Bazley's bounds for a two-electron quantum dot, with truncated Coulomb repulsion

Two electrons in ℝ² have H = ½(p₁² + p₂² + r₁² + r₂²) + V in oscillator units, with V = 5/(0.5 + r) at distance r. E is the lowest level with relative angular momentum 2 (a singlet) and an unexcited centre of mass.

Bounds are rounded outwards (lower ones down, upper ones up). Gaps and other percentages come from the printed numbers.

Write the state as f(r) times the free r² exp(−r²/4). On f, H = 4 + K + V, and means ⟨…⟩ have the weight r⁵ exp(−r²/2). Here Krᵏ = k rᵏ − k(k + 4) rᵏ⁻², so Kr² = −12 + 2r² and Kr⁴ = −32r² + 4r⁴. ⟨Krᵏ⟩ = 0 and ⟨r⟩ = μ = (15/8)√(π/2) ≈ 2.349964 give ⟨r²⟩ = 6, ⟨r³⟩ = 7μ, ⟨r⁴⟩ = 48, ⟨r⁵⟩ = 63μ, ⟨r⁶⟩ = 480, ⟨r⁷⟩ = 693μ, ⟨r⁸⟩ = 5760 and ⟨r⁹⟩ = 9009μ.

K has eigenfunctions f₀ = 1, f₁ = 1 − (1/6)r² and f₂ = 1 − (1/3)r² + (1/48)r⁴, at 0, 2 and 4, and ⟨f₁²⟩ = ⟨1 − (1/3)r² + (1/36)r⁴⟩ = 1 − 2 + 4/3 = 1/3 and ⟨f₂²⟩ = ⟨1 − (2/3)r² + (11/72)r⁴ − (1/72)r⁶ + (1/2304)r⁸⟩ = 1 − 4 + 22/3 − 20/3 + 5/2 = 1/6. If P projects on the first n, Schwarz's inequality gives Bazley's V ≥ P(PV⁻¹P)⁻¹P. K plus this smaller operator is an n × n matrix with all other levels untouched, so its levels are lower bounds. V⁻¹ = (0.5 + r)/5 needs
⟨f₀|0.5 + r|f₀⟩ = ⟨1/2 + r⟩ = 1/2 + μ
⟨f₀|0.5 + r|f₁⟩ = ⟨1/2 + r − (1/12)r² − (1/6)r³⟩ = 1/2 + μ − 1/2 − (7/6)μ = −(1/6)μ
⟨f₁|0.5 + r|f₁⟩ = ⟨1/2 + r − (1/6)r² − (1/3)r³ + (1/72)r⁴ + (1/36)r⁵⟩ = 1/6 + (5/12)μ
⟨f₀|0.5 + r|f₂⟩ = ⟨1/2 + r − (1/6)r² − (1/3)r³ + (1/96)r⁴ + (1/48)r⁵⟩ = −(1/48)μ
⟨f₁|0.5 + r|f₂⟩ = ⟨1/2 + r − (1/4)r² − (1/2)r³ + (11/288)r⁴ + (11/144)r⁵ − (1/576)r⁶ − (1/288)r⁷⟩ = −(3/32)μ
⟨f₂|0.5 + r|f₂⟩ = ⟨1/2 + r − (1/3)r² − (2/3)r³ + (11/144)r⁴ + (11/72)r⁵ − (1/144)r⁶ − (1/72)r⁷ + (1/4608)r⁸ + (1/2304)r⁹⟩ = 1/12 + (187/768)μ.
Normalized, V⁻¹ ≈ [[0.5700, −0.1357, −0.02398], [−0.1357, 0.6875, −0.1869], [−0.02398, −0.1869, 0.7866]], which is inverted before rounding.
n = 1 gives the level 5/(1/2 + μ) ≈ 1.754 < 2, so E − 4 ≥ 1.754.
For n = 2, inverting and adding K gives [[1.8409, 0.3633], [0.3633, 3.5263]], with lowest eigenvalue 2.6836 − √(0.8427² + 0.3633²) ≈ 1.766 < 4, so E − 4 ≥ 1.765.
For n = 3, inverting and adding K gives [[1.8581, 0.4085, 0.1537], [0.4085, 3.6449, 0.4033], [0.1537, 0.4033, 5.3718]], with lowest eigenvalue 1.768 < 6, so E − 4 ≥ 1.767.

Rayleigh–Ritz in the same functions gives upper bounds. Here are the bounds on E − 4, with gaps relative to V's shift of this level, about 1.77.
n | lower | upper | gap
1 | 1.754 | 1.869 | 6.5%
2 | 1.7659 | 1.7718 | 0.33%
4 | 1.76864 | 1.76950 | 0.049%
8 | 1.76919 | 1.76932 | 0.0073%
16 | 1.769283 | 1.769297 | 0.00079%
32 | 1.7692939 | 1.7692953 | 7.9×10⁻⁵%
The last step divides the gap by 0.00079/(7.9×10⁻⁵) ≈ 10, and 90% of the rest is the lower bound's, measured from the middle of the final enclosure. Inner projections and Rayleigh–Ritz on 12 powers of r, odd ones included (70 ms), give 1.769295153 ≤ E − 4 ≤ 1.769295166. Altogether 5.769295153 ≤ E ≤ 5.769295166.